Temple–Kato bounds from the top down for a well between two plateaus

(a) A particle on the line has H = −d²/dx² + V with V = 20 tanh⁴x − tanh²x + (1/2) tanh x (ħ²/2m = 1). E₀ < E₁ < … are its levels. Starting from a crude lower bound on E₂, enclose E₁ and then E₀.
(b) As in (a), with V = 36 tanh⁴x − tanh²x + (1/2) tanh x.
(c) As in (a), with V = 60 tanh⁴x − tanh²x + (1/2) tanh x.

Bounds are rounded outwards (lower ones down, upper ones up), and energy variances are rounded up. Gaps and percentages come from the rounded numbers as printed.

(a) Put t = tanh x ∈ (−1, 1), so that t′ = 1 − t² and V = 20t⁴ − t² + t/2, which tends to 37/2 on the left and 39/2 on the right.

Let E₂ mean the edge of the continuum if there is no third level. The Rosen–Morse potential V₀ = 208t²/9 + 26t/45 has levels eₙ = 208/9 − (13/3 − n)² − (169/2025)/(13/3 − n)² while 13/3 − n > √65/15, and a continuum from 338/15. Since
  V − V₀ + 37/5 = 20t⁴ − 217t²/9 − 7t/90 + 37/5 = 20(t² − 3/5)² + (1 − t)(t/9 + 17/90) + 1/90 ≥ 0
min–max gives E₂ ≥ 194606/11025 − 37/5 = 113021/11025 > 41/4.

Write η for a state's mean energy and σ² for its variance. For χ = tφ with φ = (sech x)^(5/2), (H − 7)χ = (20t⁵ − 67t³/4 + t²/2 + 5t/2)φ. Averaging over the normalized φ², (n + 5)⟨tⁿ⁺¹⟩ = n⟨tⁿ⁻¹⟩, so ⟨t²⟩ = 1/6, ⟨t³⟩ = 0, ⟨t⁴⟩ = 1/16, ⟨t⁵⟩ = 0, ⟨t⁶⟩ = 1/32, ⟨t⁷⟩ = 0, ⟨t⁸⟩ = 7/384 and ⟨t¹⁰⟩ = 3/256. Then
  ‖χ‖² = ⟨t²⟩ = 1/6
  (χ, (H − 7)χ) = ⟨20t⁶ − 67t⁴/4 + t³/2 + 5t²/2⟩ = 5/8 − 67/64 + 5/12 = −1/192
  ‖(H − 7)χ‖² = ⟨400t¹⁰ − 670t⁸ + 20t⁷ + 6089t⁶/16 − 67t⁵/4 − 167t⁴/2 + 5t³/2 + 25t²/4⟩ = 75/16 − 2345/192 + 6089/512 − 167/32 + 25/24 = 97/512
so η₁ = 7 + (−1/192)/(1/6) = 223/32 and σ₁² = (97/512)/(1/6) − (1/32)² = 1163/1024. As (H − E₁)(H − 41/4) ≥ 0, E₁ ≥ 223/32 − (1163/1024)/(41/4 − 223/32) = 5563/840 > 6.622.

Now E₁ ≥ 13/2 serves in Temple's inequality for the lowest level. For ψ = φ = sech³x, (H − 3)ψ = (20t⁴ − 13t² + t/2)φ. Averaging over the normalized φ², (n + 6)⟨tⁿ⁺¹⟩ = n⟨tⁿ⁻¹⟩, so ⟨t⟩ = 0, ⟨t²⟩ = 1/7, ⟨t³⟩ = 0, ⟨t⁴⟩ = 1/21, ⟨t⁵⟩ = 0, ⟨t⁶⟩ = 5/231 and ⟨t⁸⟩ = 5/429. Then
  (ψ, (H − 3)ψ) = ⟨20t⁴ − 13t² + t/2⟩ = 20/21 − 13/7 = −19/21
  ‖(H − 3)ψ‖² = ⟨400t⁸ − 520t⁶ + 20t⁵ + 169t⁴ − 13t³ + t²/4⟩ = 2000/429 − 2600/231 + 169/21 + 1/28 = 1627/1092
so η = 3 − 19/21 = 44/21 and σ² = 1627/1092 − (19/21)² < 0.672. Thus E₀ ≥ 44/21 − 0.672/(13/2 − 44/21) > 1.942.

Since E₀ ≤ 44/21, also (H − 44/21)(H − E₁) ≥ 0, and χ gives Kato's E₁ ≤ 223/32 + (1163/1024)/(223/32 − 44/21) < 7.202.

So 1.942 ≤ E₀ ≤ 2.096, a gap of 7.1% of the zero-point energy (2.17). Numerically (uncertified) E₀ ≈ 2.0565. On the same scale the lower bound misses it by 5.3%, and the upper by 1.8%. The interval 6.622 ≤ E₁ ≤ 7.202, around the numerical 6.9090, is 12% of the numerical spacing.

(b) Put t = tanh x ∈ (−1, 1), so that t′ = 1 − t² and V = 36t⁴ − t² + t/2, which tends to 69/2 on the left and 71/2 on the right.

The Rosen–Morse potential V₀ = 30t² has levels eₙ = 30 − (5 − n)² while 5 − n > 0, and a continuum from 30. Since
  V − V₀ + 36/5 = 36t⁴ − 31t² + t/2 + 36/5 = 36(t + 2/3)²(t − 2/3)² + (t + 1/4)² + 19/720 ≥ 0
min–max gives E₂ ≥ 21 − 36/5 = 69/5.

For χ = tφ with φ = (sech x)^(7/2), (H − 9)χ = (36t⁵ − 103t³/4 + t²/2 + 7t/2)φ. Averaging over the normalized φ², (n + 7)⟨tⁿ⁺¹⟩ = n⟨tⁿ⁻¹⟩, so ⟨t²⟩ = 1/8, ⟨t³⟩ = 0, ⟨t⁴⟩ = 3/80, ⟨t⁵⟩ = 0, ⟨t⁶⟩ = 1/64, ⟨t⁷⟩ = 0, ⟨t⁸⟩ = 1/128 and ⟨t¹⁰⟩ = 9/2048. Then
  ‖χ‖² = ⟨t²⟩ = 1/8
  (χ, (H − 9)χ) = ⟨36t⁶ − 103t⁴/4 + t³/2 + 7t²/2⟩ = 9/16 − 309/320 + 7/16 = 11/320
  ‖(H − 9)χ‖² = ⟨1296t¹⁰ − 1854t⁸ + 36t⁷ + 14641t⁶/16 − 103t⁵/4 − 180t⁴ + 7t³/2 + 49t²/4⟩ = 729/128 − 927/64 + 14641/1024 − 27/4 + 49/32 = 297/1024
so η₁ = 9 + (11/320)/(1/8) = 371/40 and σ₁² = (297/1024)/(1/8) − (11/40)² = 7183/3200. As (H − E₁)(H − 69/5) ≥ 0, E₁ ≥ 371/40 − (7183/3200)/(69/5 − 371/40) > 8.778.

Now E₁ ≥ 26/3 serves in Temple's inequality for the lowest level. For ψ = φ = (sech x)^(7/2), (H − 7/2)ψ = (36t⁴ − 67t²/4 + t/2)φ. With ⟨t⟩ = 0 as well,
  (ψ, (H − 7/2)ψ) = ⟨36t⁴ − 67t²/4 + t/2⟩ = 27/20 − 67/32 = −119/160
  ‖(H − 7/2)ψ‖² = ⟨1296t⁸ − 1206t⁶ + 36t⁵ + 4489t⁴/16 − 67t³/4 + t²/4⟩ = 81/8 − 603/32 + 13467/1280 + 1/32 = 2347/1280
so η = 7/2 − 119/160 = 441/160 and σ² = 2347/1280 − (119/160)² < 1.29. Thus E₀ ≥ 441/160 − 1.29/(26/3 − 441/160) > 2.537.

Since E₀ ≤ 441/160, also (H − 441/160)(H − E₁) ≥ 0, and χ gives Kato's E₁ ≤ 371/40 + (7183/3200)/(371/40 − 441/160) < 9.620.

So 2.537 ≤ E₀ ≤ 2.757, a gap of 7.9% of the zero-point energy (2.79). Numerically (uncertified) E₀ ≈ 2.7035. On the same scale the lower bound misses it by 6.0%, and the upper by 1.9%. The interval 8.778 ≤ E₁ ≤ 9.620, around the numerical 9.1931, is 13% of the numerical spacing.

(c) Put t = tanh x ∈ (−1, 1), so that t′ = 1 − t² and V = 60t⁴ − t² + t/2, which tends to 117/2 on the left and 119/2 on the right.

The Rosen–Morse potential V₀ = 42t² has levels eₙ = 42 − (6 − n)² while 6 − n > 0, and a continuum from 42. Since
  V − V₀ + 17/2 = 60t⁴ − 43t² + t/2 + 17/2 = 60(t² − 3/8)² + 2(t + 1/8)² + 1/32 ≥ 0
min–max gives E₂ ≥ 26 − 17/2 = 35/2.

For χ = tφ with φ = (sech x)^(9/2), (H − 12)χ = (60t⁵ − 147t³/4 + t²/2 + 7t/2)φ. Averaging over the normalized φ², (n + 9)⟨tⁿ⁺¹⟩ = n⟨tⁿ⁻¹⟩, so ⟨t²⟩ = 1/10, ⟨t³⟩ = 0, ⟨t⁴⟩ = 1/40, ⟨t⁵⟩ = 0, ⟨t⁶⟩ = 1/112, ⟨t⁷⟩ = 0, ⟨t⁸⟩ = 1/256 and ⟨t¹⁰⟩ = 1/512. Then
  ‖χ‖² = ⟨t²⟩ = 1/10
  (χ, (H − 12)χ) = ⟨60t⁶ − 147t⁴/4 + t³/2 + 7t²/2⟩ = 15/28 − 147/160 + 7/20 = −37/1120
  ‖(H − 12)χ‖² = ⟨3600t¹⁰ − 4410t⁸ + 60t⁷ + 28329t⁶/16 − 147t⁵/4 − 257t⁴ + 7t³/2 + 49t²/4⟩ = 225/32 − 2205/128 + 4047/256 − 257/40 + 49/40 = 529/1280
so η₁ = 12 + (−37/1120)/(1/10) = 1307/112 and σ₁² = (529/1280)/(1/10) − (37/112)² < 4.03. As (H − E₁)(H − 35/2) ≥ 0, E₁ ≥ 1307/112 − 4.03/(35/2 − 1307/112) > 10.978.

Now E₁ ≥ 43/4 serves in Temple's inequality for the lowest level. For ψ = φ = (sech x)^(9/2), (H − 9/2)ψ = (60t⁴ − 103t²/4 + t/2)φ. With ⟨t⟩ = 0 as well,
  (ψ, (H − 9/2)ψ) = ⟨60t⁴ − 103t²/4 + t/2⟩ = 3/2 − 103/40 = −43/40
  ‖(H − 9/2)ψ‖² = ⟨3600t⁸ − 3090t⁶ + 60t⁵ + 10609t⁴/16 − 103t³/4 + t²/4⟩ = 225/16 − 1545/56 + 10609/640 + 1/40 = 2755/896
so η = 9/2 − 43/40 = 137/40 and σ² = 2755/896 − (43/40)² < 1.92. Thus E₀ ≥ 137/40 − 1.92/(43/4 − 137/40) = 37069/11720 > 3.162.

Since E₀ ≤ 137/40, also (H − 137/40)(H − E₁) ≥ 0, and χ gives Kato's E₁ ≤ 1307/112 + 4.03/(1307/112 − 137/40) < 12.159.

So 3.162 ≤ E₀ ≤ 3.425, a gap of 7.6% of the zero-point energy (3.44). Numerically (uncertified) E₀ ≈ 3.3696. On the same scale the lower bound misses it by 6.0%, and the upper by 1.6%. The interval 10.978 ≤ E₁ ≤ 12.159, around the numerical 11.5579, is 14% of the numerical spacing.